Gap of a deformed AKLT model on a decorated snub square lattice

Put a spin 5/2 on each vertex of degree 5 of the snub square lattice (the hubs), and 3 spins 1 along each edge. Ω is the valence-bond state with one spin-½ singlet on each bond, and with its amplitudes multiplied by √2 for each spin 1 in the state Sᶻ = 0. H sums, over neighbouring pairs, the projector on their states that never occur in Ω, which is its unique ground state. Bound the gap Δ on all large tori.

All bounds and ranges are rounded outwards (lower limits down, upper ones up). The percentage width comes from the printed bounds.

A star is a hub with ℓ sites on each leg. Its zero-energy states are labelled by a free spin ½ at the end of each leg. Their Gram matrix is the hub's symmetrizer, with each site multiplying its leg's σᶻ by 0 and σˣ, σʸ by −1/2. Normalized to mean 1, it has the eigenvalues
ℓ = 1: 7/10 (×10), 5/6 (×8), 1 (×2), 11/10 (×8), 5/3 (×2), 21/10 (×2)
ℓ = 2: 147/160 (×10), 23/24 (×8), 1 (×2), 83/80 (×8), 7/6 (×2), 201/160 (×2)

Neighbouring stars share 2ℓ − 3 sites. Let δ be the cosine of the least nonzero angle between their zero-energy spaces, which such Gram matrices determine. The projectors P on the stars' excited states obey {P,P′} ≥ −δ(P + P′), and other pairs commute. So ΣP has a gap of at least 1 − 5δ:
ℓ | shared sites b | (1/2)ᵇ, for comparison | δ ≤ | 1 − 5δ ≥ | seconds, including any work on the star's gap below
2 | 1 | 0.500 | 0.51 | −1.55 | 0.7
3 | 3 | 0.125 | 0.126 | 0.37 | 1

The star with ℓ = 1 can be diagonalized. Its lowest sectors:
Sᶻ | states | zero modes | next level ≥
1/2 | 216 | 10 | 0.0355
3/2 | 191 | 5 | 0.0507
5/2 | 147 | 1 | 0.1128
7/2 | 96 | 0 | 0.2954
9/2 | 51 | 0 | 0.9408
Longer legs are glued on one at a time, each sharing one site with the star. Parts with gaps e and e′, whose zero-energy spaces meet at cosine d, have a joint gap of at least [e + e′ − √((e − e′)² + 4ee′d²)]/2. A star's terms add up to at least eP, and no bond lies in more than two stars, so H ≥ (e/2)ΣP.
For ℓ = 3, a leg has e′ ≥ 0.4999. The steps have d ≤ 0.557, 0.547, 0.532, 0.517, 0.507 and leave e ≥ 0.0239, 0.0165, 0.0117, 0.00851, 0.00629. So Δ ≥ 0.00629 × 0.37/2 ≥ 0.00116.

Upper bound. Act on Ω with Σ(−1)ⁱuᵢOᵢ over the spins 1 of one edge, which by symmetry gives a state orthogonal to it. On that edge and its two hubs, Ω is an unknown mixture within 25 zero-energy states, so the trial energy lies between the extreme eigenvalues of a problem of that size:
O | u | trial energy
Sᶻ | 1, 1, 1 | 0.682 to 0.915
Sᶻ | 1, −1, 1 | 0.264 to 0.891
S⁺ | 1, 1, 1 | 0.263 to 0.444
S⁺ | 5, 4, 5 | 0.265 to 0.436

So the model is gapped, with 0.00116 ≤ Δ ≤ 0.436, a width of 99.7% of the upper bound.